Ground-state bootstrap of a soft mode with two components

On the whole of ℝ², with ħ = 1, H = ½(p_x² + p_y²) + V and
  V = 0.25(x² + y²) + (x² + y²)² − 0.25x²y² − 2(x³ − 3xy²) − xy.
Bound the ground energy E₀ on both sides.

Bounds, including derived ones, are rounded outwards (lower ones down, upper ones up). Widths, growth factors and percentages come from the printed numbers, and keep two significant digits.

Expanded, V = x⁴ + 1.75x²y² + y⁴ − 2x³ + 6xy² + 0.25x² − xy + 0.25y². The partial derivatives of V are
  V_x = 4x³ + 3.5xy² − 6x² + 6y² + 0.5x − y
  V_y = 3.5x²y + 4y³ + 12xy − x + 0.5y
Stationarity, ⟨[H, O]⟩ = 0, gives
  O = xp_x: ⟨p_x²⟩ = 4⟨x⁴⟩ + 3.5⟨x²y²⟩ − 6⟨x³⟩ + 6⟨xy²⟩ + 0.5⟨x²⟩ − ⟨xy⟩
  O = yp_y: ⟨p_y²⟩ = 3.5⟨x²y²⟩ + 4⟨y⁴⟩ + 12⟨xy²⟩ − ⟨xy⟩ + 0.5⟨y²⟩
  O = p_x: 4⟨x³⟩ + 3.5⟨xy²⟩ − 6⟨x²⟩ + 6⟨y²⟩ + 0.5⟨x⟩ − ⟨y⟩ = 0
  O = p_y: 3.5⟨x²y⟩ + 4⟨y³⟩ + 12⟨xy⟩ − ⟨x⟩ + 0.5⟨y⟩ = 0
So E₀ = ⟨ε⟩, with ε = 3x⁴ + 5.25x²y² + 3y⁴ − 5x³ + 15xy² + 0.5x² − 2xy + 0.5y².

Every state has ⟨O†O⟩ ≥ 0, and the ground state also has ⟨O†[H, O]⟩ ≥ 0, as O cannot lower its energy. For O = ∂_x + W, with a polynomial W, these are ⟨P⟩ ≥ 0 and ⟨N⟩ ≥ 0, where
  P = xV_x + W² − W_x, N = ½V_xx − 2WV_x + 0.5|∇W|², and likewise in the other variables.

From below:
  O = ∂_x + 0.2 + 1.8x − 0.4y − 1.2x² − 0.1xy + 0.8y²: P₁ = 5.44x⁴ + 0.24x³y + 1.59x²y² − 0.16xy³ + 0.64y⁴ − 10.32x³ + 0.6x²y + 8.96xy² − 0.64y³ + 3.26x² − 2.48xy + 0.48y² + 3.12x − 0.06y − 1.76
  O = ∂_y + 0.7 − 0.3x + 1.7y − 0.3x² + 1.8xy − 0.4y²: P₂ = 0.09x⁴ − 1.08x³y + 6.98x²y² − 1.44xy³ + 4.16y⁴ + 0.18x³ − 2.1x²y + 18.36xy² − 1.36y³ − 0.33x² + 0.5xy + 2.83y² − 2.22x + 3.18y − 1.21
  ε − 0.5P₁ − 0.5P₂ = 0.235x⁴ + 0.42x³y + 0.965x²y² + 0.8xy³ + 0.6y⁴ + 0.07x³ + 0.75x²y + 1.34xy² + y³ − 0.965x² − 1.01xy − 1.155y² − 0.45x − 1.56y + 1.485
This equals 0 + vᵀGv, where the positive pivots of G's Gaussian elimination show that it is a sum of squares:
  v = (y², xy, x², y, x, 1), G = [0.6, 0.4, 0.266, 0.5, 0.198, −0.859; 0.4, 0.433, 0.21, 0.472, 0.113, −0.64; 0.266, 0.21, 0.235, 0.262, 0.035, −0.532; 0.5, 0.472, 0.262, 0.563, 0.135, −0.78; 0.198, 0.113, 0.035, 0.135, 0.099, −0.225; −0.859, −0.64, −0.532, −0.78, −0.225, 1.485], pivots ≈ 0.60, 0.17, 0.11, 0.029, 0.0074, 0.045
Hence E₀ ≥ 0.

From above:
  O = ∂_x + 4x: N₃ = −32x⁴ − 28x²y² + 48x³ − 48xy² + 2x² + 8xy + 1.75y² − 6x + 8.25
  O = ∂_y + 3.2y: N₄ = −22.4x²y² − 25.6y⁴ − 76.8xy² + 1.75x² + 6.4xy + 2.8y² + 6x + 5.37
  −ε − 0.099N₃ − 0.14N₄ − 0.04V_x − 0.02V_y = 0.168x⁴ + 0.658x²y² + 0.584y⁴ + 0.088x³ − 0.07x²y + 0.364xy² − 0.08y³ − 0.703x² + 0.072xy − 1.30525y² − 0.246x + 0.03y − 1.56855
This equals −2.6 + vᵀGv:
  v = (y², xy, x², y, x, 1), G = [0.584, 0, 0.26, −0.04, 0.1, −0.71; 0, 0.138, 0, 0.082, −0.029, 0.03; 0.26, 0, 0.168, −0.006, 0.044, −0.38; −0.04, 0.082, −0.006, 0.11475, 0.006, 0.015; 0.1, −0.029, 0.044, 0.006, 0.057, −0.123; −0.71, 0.03, −0.38, 0.015, −0.123, 1.03145], pivots ≈ 0.58, 0.14, 0.052, 0.061, 0.019, 0.034
Hence E₀ ≤ 2.6.

Give weight 1 to x and y and weight 2 to each momentum. Both conditions, for all O up to a total weight, and stationarity, for products of two such O, form a semidefinite program in the moments. Its least and greatest ⟨H⟩ bound E₀, and its duals are checked exactly. The width between the bounds is relative to the zero-point energy, E₀ − min V ≈ 3.64.

constraints | free moments | lower | upper | width | seconds
⟨V⟩ with position moments only | 14 | −2.4457 | none | — | 0.02
weight 2, without ⟨O†[H, O]⟩ ≥ 0 | 11 | 0.13 | none | — | 0.02
weight 2 (8 operators) | 17 | 0.13 | 2.35 | 0.61 | 0.03
weight 3 (16 operators) | 35 | 1.123 | 1.68 | 0.15 | 0.09
weight 4 (30 operators) | 52 | 1.1931 | 1.30 | 0.029 | 0.4
weight 5 (50 operators) | 85 | 1.194454 | 1.1962 | 4.8×10⁻⁴ | 2
weight 6 (80 operators) | 115 | 1.19446570 | 1.1944759 | 2.8×10⁻⁶ | 16
weight 7 (120 operators) | 167 | 1.19446586 | 1.19446591 | 1.4×10⁻⁸ | 62

Trial states give E₀ ≤ 1.55 (Hartree product) and E₀ ≤ 1.19446587 (44 oscillator states a variable). The bootstrap's upper bound passes the first at weight 4.

With constraints left out at weight 5, each bound's distance from the opposite end of the best interval, [1.19446586, 1.19446587], grows by the factor in brackets:

restriction | lower | upper
momenta appear in no product | 1.134 (×5100) | 1.95 (×440)
no product of two momenta | 1.19363 (×70) | 1.32 (×72)
no O above weight 2 mixes variables | 1.160 (×2900) | 1.65 (×260)
⟨O†[H, O]⟩ ≥ 0 only to weight 4, stationarity kept | 1.1931 (×120) | 1.30 (×61)
⟨O†O⟩ only to weight 4 | 1.19430 (×14) | 1.217 (×13)

The same constraints bound other means. The further columns are uncertified.

mean of | certified at weight 5 | a loose optimum at weight 2, without ⟨O†[H, O]⟩ ≥ 0 | Hartree product state
x | [−0.2318, −0.2302] | 0.11 | −0.026
y | [−0.4350, −0.4328] | −0.50 | −0.0067
x² | [0.41111, 0.41165] | 1.13 | 0.27
y² | [0.6509, 0.6528] | 0.98 | 0.25
xy | [0.2839, 0.2853] | 0.50 | 0.00018
x⁴ | [0.41038, 0.41133] | 1.66 | 0.22
p_x² | [1.2878, 1.2906] | 0.81 | 1.01

The covariance of x and y is in [0.1830, 0.1857], so they are correlated. A Gaussian with variances 0.24 and 0.24 gives E₀ ≤ 1.609, above the best upper bound by 11% of the zero-point energy. The harmonic approximation min V + ½Σω, with min V ≈ −2.446 and ω ≈ 3.25, 5.65, gives 2.004, which is provably too high.